Stability against breakup of t π⁺ p̄ μ⁻

Four point charges move in continuous three-dimensional space, with H = Σ pᵢ²/2mᵢ + Σᵢ<ⱼ qᵢqⱼ/rᵢⱼ and ħ = 1. Particles 1 to 4 are t, p̄, π⁺, μ⁻, with charges +1, −1, +1, −1 and masses 26.58, 8.88, 1.321, 1 in muon masses, so that energies are in muonic hartree. Only Coulomb forces act, and nothing decays. E is the bottom of the spectrum, at zero total momentum. Labels such as 12 name groups of particles. Is there a bound state, and by how much?

All bounds are rounded outwards (lower ones down, upper ones up). Percentages come from the printed numbers and, except the first trial function's, are rounded down.

By the HVZ theorem the continuum starts at the lowest breakup into two fragments. A trial energy proves binding only against lower bounds on those. A fragment with no attraction counts as 0, and a pair with attraction −g/r and ν = 1/mᵢ + 1/mⱼ has −g²/(2ν). Triples are bounded below by a verified local energy (Barta) or by their pairs. Upper bounds come from Gaussians or from their own breakups. Rounded outwards:
12 (t p̄): g = 1, ν = 1/26.58 + 1/8.88, energy [−3.328122, −3.328121]
14 (t μ⁻): g = 1, ν = 1/26.58 + 1, energy [−0.481871, −0.481870]
23 (p̄ π⁺): g = 1, ν = 1/8.88 + 1/1.321, energy [−0.574968, −0.574967]
34 (π⁺ μ⁻): g = 1, ν = 1/1.321 + 1, energy [−0.284576, −0.284575]
123 (t p̄ π⁺): [−3.334240, −3.328121], not shown to be below its pair 12
124 (t p̄ μ⁻): [−3.334560, −3.328121], not shown to be below its pair 12
134 (t π⁺ μ⁻): [−0.482645, −0.481870], not shown to be below its pair 14
234 (p̄ π⁺ μ⁻): [−0.575735, −0.574967], not shown to be below its pair 23

The breakups are:
fragments | their charges | energy
12 + 34 | 0, 0 | [−3.612698, −3.612696]
124 + 3 | −1, +1 | [−3.334560, −3.328121]
123 + 4 | +1, −1 | [−3.334240, −3.328121]
14 + 23 | 0, 0 | [−1.056839, −1.056837]
234 + 1 | −1, +1 | [−0.575735, −0.574967]
134 + 2 | +1, −1 | [−0.482645, −0.481870]
13 + 24 | +2, −2 | 0
The lowest is 12 + 34.

A first trial function is exp(−Σ aᵢⱼrᵢⱼ²), with a₁₂ = 13, a₁₄ = 0.0018, a₂₃ = 0.0025, a₃₄ = 0.091 and the rest zero. Its kinetic energy is (3/2)Σaν ≈ (3/2)(13 × 0.1502 + 0.0018 × 1.038 + 0.0025 × 0.8696 + 0.091 × 1.757) ≈ 3.17. Each ⟨1/r⟩ is √(8/(πΩ)), where Ω is the pair's resistance in a network of conductances aᵢⱼ: Ω₁₂ = 0.07692, Ω₁₃ = 234.5, Ω₁₄ = 236.3, Ω₂₃ = 234.5, Ω₂₄ = 236.2, Ω₃₄ = 10.86. The potential energy is −5.754 + 0.1042 − 0.1038 − 0.1042 + 0.1038 − 0.4842 ≈ −6.24. The total, about −3.07, is 15% short of −3.612698.

Sums of such Gaussians, with every aᵢⱼ locally optimized as a random search adds terms, under a growing cap on their widths, give in ball arithmetic the upper bounds U. Margins are relative, and rounded down.
Gaussians | U | margin below −3.612698 | seconds
1 | −3.0636 | −15.2% | 0.07
3 | −3.5474 | −1.81% | 0.3
8 | −3.6043 | −0.233% | 0.7
20 | −3.611958 | −0.0205% | 1.6
60 | −3.612471 | −0.00629% | 3.4
200 | −3.612636 | −0.00172% | 14
With one Gaussian, this search's gain over the function above is lost in the rounding.

The best U stays 6.0×10⁻⁵ above the fragments' upper bound, with ⟨r₂₄⟩ = 94 in the last trial state. So no binding is found, though these bounds don't exclude it. A separate splitting of H into triples gives E ≥ −3.623, so the binding energy is at most 0.0104.